The one-electron bond of charges 0.75 and 0.675, over all distances

In atomic units and in the continuum, h = −∇²/2 − 0.75/r₁ − 0.675/r₂ has the ground-state energy ε when its centres are fixed R apart. Bound E, the least value of ε + 0.50625/R.

Final and intermediate bounds are rounded outwards (lower ones down, upper ones up), with their coefficients and those of P rounded in the safe direction. The gap comes from the printed bounds.

1. Local energies at a few distances. Put ξ = (r₁ + r₂)/R, η = (r₂ − r₁)/R, x = (1 − η)/2 and ψ = (ξ + c)^σ·e^(βη − pξ)P(x), with σ = 1.425R/(2p) − 1. Then hψ/ψ + 2p²/R² = (GP/P − f)/(2r₁r₂), where y = 1/(ξ + c),
f = σ[2pc + σ + 1 − 2(p(c² − 1) + cσ)y + (σ − 1)(c² − 1)y²] and GP = x(1 − x)(4(p² − β²)P + 4βP′ − P″) + (1 − 2x)((2β − 0.075R)P − P′).
By Barta's inequality, P > 0 and GP ≥ P·max f prove that h is at least −2p²/R². P comes from the power series, and a polynomial is nonnegative on [0, 1] if its coefficients' running sums are.
R = 1.1, p = 0.694: σ = 1.5675/1.388 − 1 ≈ 0.12932, and c = 0.93 gives f ≤ 0.3130 − 0.0068y + 0.0153y² ≤ 0.3136 for 0 < y ≤ 1/1.93. With β = 0.1, P = 1 − 0.1961x + 0.3048x² − 0.0133x³ + 0.0285x⁴ has GP − 0.3136P = 0.00015921x + 0.0005969416x² + 0.0005500196x³ + 0.0289870036x⁴ + 0.0265600392x⁵ − 0.053766504x⁶ ≥ 0. So R²ε ≥ −0.963272.
R = 1.5, p = 0.905: σ = 2.1375/1.81 − 1 ≈ 0.18094, and c = 0.92 gives f ≤ 0.5150 − 0.0099y + 0.0228y² ≤ 0.5161 for 0 < y ≤ 1/1.92. With β = 0.2, P = 1 − 0.229x + 0.488x² + 0.009x³ + 0.081x⁴ has GP − 0.5161P = 0.0004 + 0.0002494x + 0.0014313x² + 0.0043863x³ + 0.3412965x⁴ − 0.0814158x⁵ − 0.2524041x⁶ ≥ 0. So R²ε ≥ −1.63805.
R = 2.1, p = 1.2: σ = 2.9925/2.4 − 1 ≈ 0.24688, and c = 0.9 gives f ≤ 0.842 + 0.003y + 0.036y² ≤ 0.854 for 0 < y ≤ 1/1.9. With β = 0.5, P = 1 − 0.02x + 0.75x² + 0.3x³ + 0.3x⁴ + 0.15x⁵ has GP − 0.854P = 0.0085 − 0.00477x + 0.009875x² − 0.002x³ + 0.19905x⁴ + 3.092775x⁵ − 2.46675x⁶ − 0.714x⁷ ≥ 0. So R²ε ≥ −2.88.
R = 2.9, p = 1.54: σ = 4.1325/3.08 − 1 ≈ 0.34172, and c = 0.9 gives f ≤ 1.406 − 0.010y + 0.043y² ≤ 1.413 for 0 < y ≤ 1/1.9. With β = 0.5, P = 1 − 0.64x + 1.19x² − 0.06x³ + 0.49x⁴ + 0.13x⁵ + 0.14x⁶ has GP − 1.413P = 0.0095 + 0.00492x + 0.053609x² + 0.025592x³ + 0.006955x⁴ + 0.058705x⁵ + 2.913176x⁶ − 1.814236x⁷ − 1.188096x⁸ ≥ 0. So R²ε ≥ −4.7432.
R = 4.2, p = 2.07: σ = 5.985/4.14 − 1 ≈ 0.44565, and c = 0.9 gives f ≤ 2.305 − 0.006y + 0.047y² ≤ 2.315 for 0 < y ≤ 1/1.9. With β = 1, P = 1 − 0.63x + 1.59x² + 0.5x³ + 1.42x⁴ + 1.13x⁵ + 1.12x⁶ + 0.87x⁷ has GP − 2.315P = 0.0265x − 0.016148x² + 0.056612x³ − 0.031764x⁴ + 0.051132x⁵ + 0.365816x⁶ + 41.746104x⁷ − 30.5768x⁸ − 11.431452x⁹ ≥ 0. So R²ε ≥ −8.5698.
R = 6.1, p = 3.04: σ = 8.6925/6.08 − 1 ≈ 0.42969, and c = 0.9 gives f ≤ 2.966 + 0.165y + 0.047y² ≤ 3.066 for 0 < y ≤ 1/1.9. With β = 1.4, P = 1 − 0.8x + 4.7x² + 3.7x³ + 11x⁴ + 14x⁵ + 20x⁶ + 23x⁷ has GP − 3.066P = 0.0765 + 0.1402x − 0.05997x² + 13.41875x³ − 0.1794x⁴ − 3.44128x⁵ + 0.3192x⁶ + 1582.0179x⁷ − 921.9758x⁸ − 669.9072x⁹ ≥ 0. So R²ε ≥ −18.4832.

2. Between them. R²ε is concave, since in units of R the operator R²h is linear in R. So it lies above its chords, and for U = ε + 0.50625/R:
R ≤ 0.84: the united atom gives R²ε ≥ −1.0153125R², and U ≥ −0.4127.
0.84 to 1.1: R²ε ≥ 0.0811 − 0.9495R, so U ≥ 0.0811/R² − 0.44325/R ≥ −0.4128, with the minimum at R = 0.84.
1.1 to 1.5: R²ε ≥ 0.8924 − 1.6870R, so U ≥ 0.8924/R² − 1.18075/R ≥ −0.3906, with the minimum at R = 1.5.
1.5 to 2.1: R²ε ≥ 1.4669 − 2.0700R, so U ≥ 1.4669/R² − 1.56375/R ≥ −0.4168, with the minimum at R ≈ 1.88.
2.1 to 2.9: R²ε ≥ 2.0109 − 2.329R, so U ≥ 2.0109/R² − 1.82275/R ≥ −0.4131, with the minimum at R ≈ 2.21.
2.9 to 4.2: R²ε ≥ 3.7932 − 2.9436R, so U ≥ 3.7932/R² − 2.43735/R ≥ −0.3916, with the minimum at R ≈ 3.11.
4.2 to 6.1: R²ε ≥ 13.3441 − 5.2176R, so U ≥ 13.3441/R² − 4.71135/R ≥ −0.4159, with the minimum at R ≈ 5.66.
R ≥ 6.1: ε rises with R (Lieb and Simon), so U ≥ −18.4832/6.1² ≥ −0.4968.
The least of these gives E ≥ −0.4968.

3. A trial state at R = 2. Take e^(−1.05ξ)Y with Y = 1 + 0.1η + 0.2η². The volume element is (ξ² − η²)dξ dη. So for charges Z₁ and Z₂ and a decay rate w in ξ, ⟨h⟩ = 2⟨w²(ξ² − 1) + (1 − η²)Y′²/Y² − R(Z₁ + Z₂)ξ − R(Z₁ − Z₂)η⟩/(R²⟨ξ² − η²⟩), with separate averages over ξ and η. The weight e^(−2.1ξ) on ξ > 1 gives ⟨ξ⟩ = 31/21 and ⟨ξ²⟩ = 1061/441. Also
Y² = 1 + 0.2η + 0.41η² + 0.04η³ + 0.04η⁴ and (1 − η²)Y′² = 0.01 + 0.08η + 0.15η² − 0.08η³ − 0.16η⁴.
The weight Y² has mean 1717/1500 on |η| < 1, and gives ⟨η⟩ = 112/1717, ⟨η²⟩ = 4421/12019 and ⟨(1 − η²)Y′²/Y²⟩ = 42/1717. So
⟨h⟩ ≈ 2(1.05²·1.4059 + 0.024461 − 2.85·1.4762 − 0.15·0.065230)/(2²(2.4059 − 0.36783)), and ⟨h⟩ ≤ −0.6482. Hence E ≤ −0.6482 + 0.50625/2 ≤ −0.3950.

Result: −0.4968 ≤ E ≤ −0.3950. The gap is 89.5% of the trial state's bond energy, 0.11375. Numerical separation gives −0.3955 (uncertified), 0.1013 above the lower bound and 0.0005 below the upper. Against the separated limit −0.28125, the bond is worth between 0.11375 and 0.21555. The weakest stretch starts at R = 6.1.